Bounds on the spin states of a ligand-bridged chain of ions of spin 1/2, 3/2 and 1/2

The cluster has seven orbitals and nine electrons, with model parameters in eV:
- ions A and C: orbital d₁ at ε = −3; U = 5
- ligands L and M: orbital p at ε = 0; no interaction
- ion B: orbitals d₁, d₂ and d₃ at ε = −9.8; U = 5, J = 0.8
Each atom has Σ εᵢnᵢ + U Σ nᵢ↑nᵢ↓, plus Kanamori's (U − 5J/2)nᵢnⱼ − 2J Sᵢ·Sⱼ + J(c†ᵢ↑c†ᵢ↓cⱼ↓cⱼ↑ + h.c.) for each pair of its orbitals. The hopping −t Σσ (c†ᵢσ cⱼσ + h.c.) has t = 0.8 for A(d₁)–L(p), B(d₁)–L(p), B(d₁)–M(p) and C(d₁)–M(p).

E(S) is this finite model's lowest energy with total spin S, measured from −27.6 eV, the rounded minimum without hopping. Which spin is lowest, and how much of the Hilbert space does a proof need?

Bounds are rounded outwards (lower ones down, upper ones up, after a tiny safety margin that can shift even round values). Differences and percentages come from the printed numbers.

Write n(s) for an atom with n electrons and spin s. The atomic multiplets used below are
- A and C: 0(0) at 0; 1(1/2) at −3; 2(0) at −1
- L and M: 0 for any filling
- B: 2(1) at −17; 3(3/2) at −21.6; 3(1/2) at −19.2; 4(1) at −19.6; 4(0) at −18

Sort the states of spin S into classes by the multiplet on each atom, merging classes that differ by a symmetry of the bond pattern. If a state's parts have lengths xₖ, then ⟨H⟩ ≥ Σ fₖxₖ² − 2Σ τₖₗxₖxₗ, where fₖ is class k's atomic energy and τₖₗ, for l < k, is the norm of the hopping between two classes. So this comparison matrix's lowest eigenvalue bounds E(S) from below. H also conserves the parity of the electron count in each of {A(d₁), L(p), B(d₁), M(p), C(d₁)}, B(d₂) and B(d₃), so each parity sector can have its own matrix, and E(S) is at least the least of their bounds. Numerically a lowest state lies in (odd, odd, odd) for S = 1/2, 3/2 and 5/2. There the matrix has 30 classes for S = 1/2, 22 classes for S = 3/2 and six classes for S = 5/2, of which the table lists the main ones.

class | A L B M C | f | τ to earlier rows, S = 1/2 | τ to earlier rows, S = 3/2 | τ to earlier rows, S = 5/2 | x² at the bound, S = 1/2 | true weight
1 | 1(1/2) 2(0) 3(3/2) 2(0) 1(1/2) | 0 | – | – | – | 0.500 | 0.600
2 | 1(1/2) 2(0) 4(1) 1(1/2) 1(1/2) | 2 | 1.13 to 1 | 1.13 to 1 | 1.13 to 1 | 0.191 | 0.148
3 | 2(0) 1(1/2) 3(3/2) 2(0) 1(1/2) | 2 | 1.13 to 1 | 1.13 to 1 | 1.13 to 1 | 0.153 | 0.175
4 | 2(0) 2(0) 3(3/2) 1(1/2) 1(1/2) | 2 | – | – | – | 0.005 | 0.001
5 | 1(1/2) 2(0) 3(1/2) 2(0) 1(1/2) | 2.4 | 1.13 to 2 | 1.13 to 2 | no such state | 0.033 | 0.0003
6 | 1(1/2) 2(0) 4(0) 1(1/2) 1(1/2) | 3.6 | 1.13 to 5 | 1.13 to 5 | no such state | 0.003 | <10⁻⁵
7 | 2(0) 0(0) 4(1) 2(0) 1(1/2) | 4 | 1.13 to 2, 0.924 to 3 | 1.13 to 2, 0.924 to 3 | no such state | 0.034 | 0.027
8 | 2(0) 1(1/2) 3(3/2) 1(1/2) 2(0) | 4 | 1.13 to 3 | 1.13 to 3 | 1.13 to 3 | 0.011 | 0.013
9 | 2(0) 1(1/2) 4(1) 1(1/2) 1(1/2) | 4 | 0.800 to 2, 0.800 to 3, 0.800 to 4 | 0.800 to 2, 0.800 to 3, 0.800 to 4 | 0.800 to 2, 0.800 to 3, 0.800 to 4 | 0.033 | 0.021
10 | 2(0) 1(1/2) 3(1/2) 2(0) 1(1/2) | 4.4 | 1.13 to 5, 0.653 to 7, 0.800 to 9 | 1.13 to 5, 0.653 to 7, 0.800 to 9 | no such state | 0.012 | 0.0009
11 | 2(0) 2(0) 3(1/2) 1(1/2) 1(1/2) | 4.4 | 0.800 to 9 | 0.800 to 9 | no such state | 0.002 | 0.001
12 | 1(1/2) 2(0) 4(1) 2(0) 0(0) | 5 | 1.13 to 2 | 1.13 to 2 | no such state | 0.007 | 0.004
13 | 2(0) 1(1/2) 4(1) 0(0) 2(0) | 6 | 0.800 to 7, 1.31 to 8, 1.13 to 9 | 0.800 to 7, 1.03 to 8, 1.13 to 9 | no such state | 0.005 | 0.004
14 | 2(0) 2(0) 2(1) 2(0) 1(1/2) | 6.6 | 0.924 to 3, 0.924 to 4, 0.653 to 10, 0.653 to 11 | 0.924 to 3, 0.924 to 4, 0.653 to 10, 0.653 to 11 | no such state | 0.005 | 0.004
the rest | … | … | … | … | … | 0.006 | 0.001

With their entries unrounded, the whole matrices' lowest eigenvalues are at least −1.326, −1.316 and −0.990. Next, keep all states below a cut in f. Alone they give an upper bound. Keeping their coupling to the rest, whose own block is replaced by floors from its comparison matrix, gives a lower bound. For S = 1/2 the cuts keep 1, 33, 176 and 417 of 490 states. The last row is a verified diagonalization, and the others took 2.0 s in all.

method | E(1/2) | E(3/2) | E(5/2)
classes by charge alone | ≥ −1.742 | ≥ −1.721 | ≥ −1.012
classes by multiplet | ≥ −1.569 | ≥ −1.513 | ≥ −1.012
classes by multiplet and parity | ≥ −1.326 | ≥ −1.316 | ≥ −0.990
cut at 1 eV | [−1.326, 0.001] | [−1.316, 0.001] | [−0.990, 0.001]
cut at 3 eV | [−1.326, −0.886] | [−1.305, −0.886] | [−0.990, −0.886]
cut at 6 eV | [−1.198, −1.113] | [−1.112, −1.071] | [−0.990, −0.989]
cut at 10 eV | [−1.168, −1.167] | [−1.111, −1.110] | [−0.990, −0.989]
all states | [−1.1672, −1.1671] | [−1.1110, −1.1109] | [−0.9895, −0.9894]

For S = 1/2 the multiplet bound in the sector shown misses the last row's upper end by 0.1589 eV, or 14% of |E(1/2)|, which measures the gain from hopping. Making the true state's couplings between classes all negative changes nothing, so the slack comes from its parts not attaining the norms and floors. The ground state is a doublet, and the quartet is 56.1 to 56.3 meV higher. Given its upper bound, the rows down to the cut at 6 eV already exclude the other spins shown.

With every hopping scaled, the bound by multiplet and parity and a numerical eigenvector give these brackets.

factor | E(1/2) | E(3/2) | E(5/2) | width/|E(1/2)|
0.25 | [−0.08045, −0.07945] | [−0.0805, −0.0789] | [−0.07811, −0.07810] | 1.3%
0.5 | [−0.327, −0.311] | [−0.327, −0.305] | [−0.29359, −0.29358] | 5.1%
1.5 | [−2.869, −2.398] | [−2.800, −2.281] | [−1.86857, −1.86856] | 20%
2 | [−4.714, −3.849] | [−4.522, −3.711] | [−2.83299, −2.83298] | 22%